The one-dimensional soft-Coulomb model of [Be–H–H]²⁺

Four electrons on a continuous line repel by w(r) = 1/√(r² + 1), in atomic units. Fixed nuclei of charges 4, 1 and 1 at x = −2.75, 1.25 and 2.75 attract each with v(x) = −4/√((x + 2.75)² + 1) − 1/√((x − 1.25)² + 1) − 1/√((x − 2.75)² + 1). E is the lowest singlet, and E′ the lowest triplet. Nuclear repulsion is not included.

Bounds, including those on v, orbital energies and Onsager's cost, are rounded outwards (lower ones down, upper ones up). Gaps and the percentage recovered come from the printed numbers.

Cutting the line at ±12 with Neumann conditions can only lower E, and v ≥ −0.573 outside. With one, two, three or four electrons out there, their repulsion dropped and the rest bounded as below, the energy is at least −8.255 − 0.573 = −8.828, −6.485 − 2 × 0.573 = −7.631, −3.642 − 3 × 0.573 = −5.361 or −4 × 0.573 = −2.292. So a lower bound for |x| < 12 holds on the whole line, up to −8.828.

At the nuclei, v(−2.75) = −4 − 1/√17 − 1/√31.25 = −4.421, v(1.25) = −4/√17 − 1 − 1/√3.25 = −2.525 and v(2.75) = −4/√31.25 − 1/√3.25 − 1 = −2.270. Inside the cuts, orbitals 1 to 6 have energies of at least −3.642, −2.505, −2.227, −1.841, −1.507, −1.189. Dropping w gives E ≥ −2 × 3.642 − 2 × 2.505 = −12.294.

Onsager: w is positive definite, so the four electrons with countercharges 2.2, 0.9 and 0.3 at −2.75, 1.25 and 2.75 have energy ≥ 0, self-terms included. In place of their repulsion, v becomes −1.8/√((x + 2.75)² + 1) − 0.1/√((x − 1.25)² + 1) − 0.7/√((x − 2.75)² + 1), at a cost of ½(4 + 2.2² + 0.9² + 0.3²)w(0) + 0.27w(1.5) + 1.98w(4) + 0.66w(5.5) ≤ 5.619. The new levels inside the cuts give E ≥ −2 × 1.472 − 2 × 0.905 − 5.619 = −10.373, recovering 67% of w's effect (about 2.87).

A preliminary trial state gives E ≤ −9.42. Bazley's inequality w ≥ P[P(w + c)⁻¹P]⁻¹P − c holds for any projection P and shift c > 0. If P keeps the orbital products with energy under the cutoff −9.42 + 6c, all others stay at or above −9.42, and a finite matrix gives the bound. Projected singly, the pairs in the orbitals (1,1,2,2), even or odd under exchange, would trade means for harmonic means:
pair | number | ⟨w⟩ | 1/⟨1/(w + 0.1)⟩ − 0.1
(1,1) even | 1 | 0.812 | 0.773
(1,2) odd | 3 | 0.602 − 0.076 ≈ 0.526 | 0.474
(1,2) even | 1 | 0.602 + 0.076 ≈ 0.678 | 0.587
(2,2) even | 1 | 0.575 | 0.472
First order is about −12.294 + 0.812 + 3 × 0.526 + 0.678 + 0.575 ≈ −8.651. The cutoff −8.82 keeps 112 singlets and gives −9.437. The best trial state's main configurations in the first eight orbitals have these uncertified weights.
orbitals | energy | in that matrix's lowest state | in the best trial state
(1,1,2,3) | −2 × 3.642 − 2.505 − 2.227 = −12.016 | 0.5672 | 0.5627
(1,1,3,3) | −2 × 3.642 − 2 × 2.227 = −11.738 | 0.1347 | 0.1396
(1,1,2,2) | −2 × 3.642 − 2 × 2.505 = −12.294 | 0.1307 | 0.1290
(1,1,2,4) | −2 × 3.642 − 2.505 − 1.841 = −11.630 | 0.0950 | 0.0934
(1,1,3,4) | −2 × 3.642 − 2.227 − 1.841 = −11.352 | 0.0230 | 0.0232
(1,1,2,5) | −2 × 3.642 − 2.505 − 1.507 = −11.296 | 0.0115 | 0.0112
(1,1,3,6) | −2 × 3.642 − 2.227 − 1.189 = −10.700 | 0.0100 | 0.0105
all others | – | 0.0279 | 0.0304

Rayleigh–Ritz with walls at ±12 gives upper bounds, and gaps are relative to w's effect, 2.87.
c | cutoff | Neumann states | lower | upper | gap | time
0.1 | −8.82 | 112 | −9.437 | −9.421 | 0.56% | 70 ms
0.3 | −7.62 | 330 | −9.4280 | −9.4226 | 0.19% | 0.15 s
0.5 | −6.42 | 836 | −9.4254 | −9.4231 | 0.080% | 0.40 s
With fewer states, Neumann cuts at ±4 give −9.750 inside but only −12.366 outside, and walls there give −9.013. Neumann cuts at ±7 give −9.429 inside and −9.393 outside, and walls there give −9.422. Altogether −9.4254 ≤ E ≤ −9.4231.

The same method encloses the other state.
state | bound without w (inside the cuts) | main orbitals and weight | lower | upper | minus E
lowest triplet | −12.016 | (1,1,2,3), 75% | −9.3247 | −9.3219 | [0.0984, 0.1035]

Moving the three nuclei gives:
spacings | nuclear repulsion | that plus E | E′ − E
3, 0.5 | w(0.5) + 4w(3) + 4w(3.5) = 3.2582 | [−7.0547, −7.0524] | [0.2980, 0.3067]
3.5, 1 | w(1) + 4w(3.5) + 4w(4.5) = 2.6737 | [−7.1546, −7.1493] | [0.1797, 0.1914]
4, 1.5 | w(1.5) + 4w(4) + 4w(5.5) = 2.24038 | [−7.1851, −7.1827] | [0.0984, 0.1035]
4.5, 2 | w(2) + 4w(4.5) + 4w(6.5) = 1.9232 | [−7.1808, −7.1750] | [0.0413, 0.0539]
5.5, 3 | w(3) + 4w(5.5) + 4w(8.5) = 1.4991 | [−7.1394, −7.1323] | [0.0002, 0.0146]
So along this path the total has a local minimum between (3.5, 1) and (4.5, 2).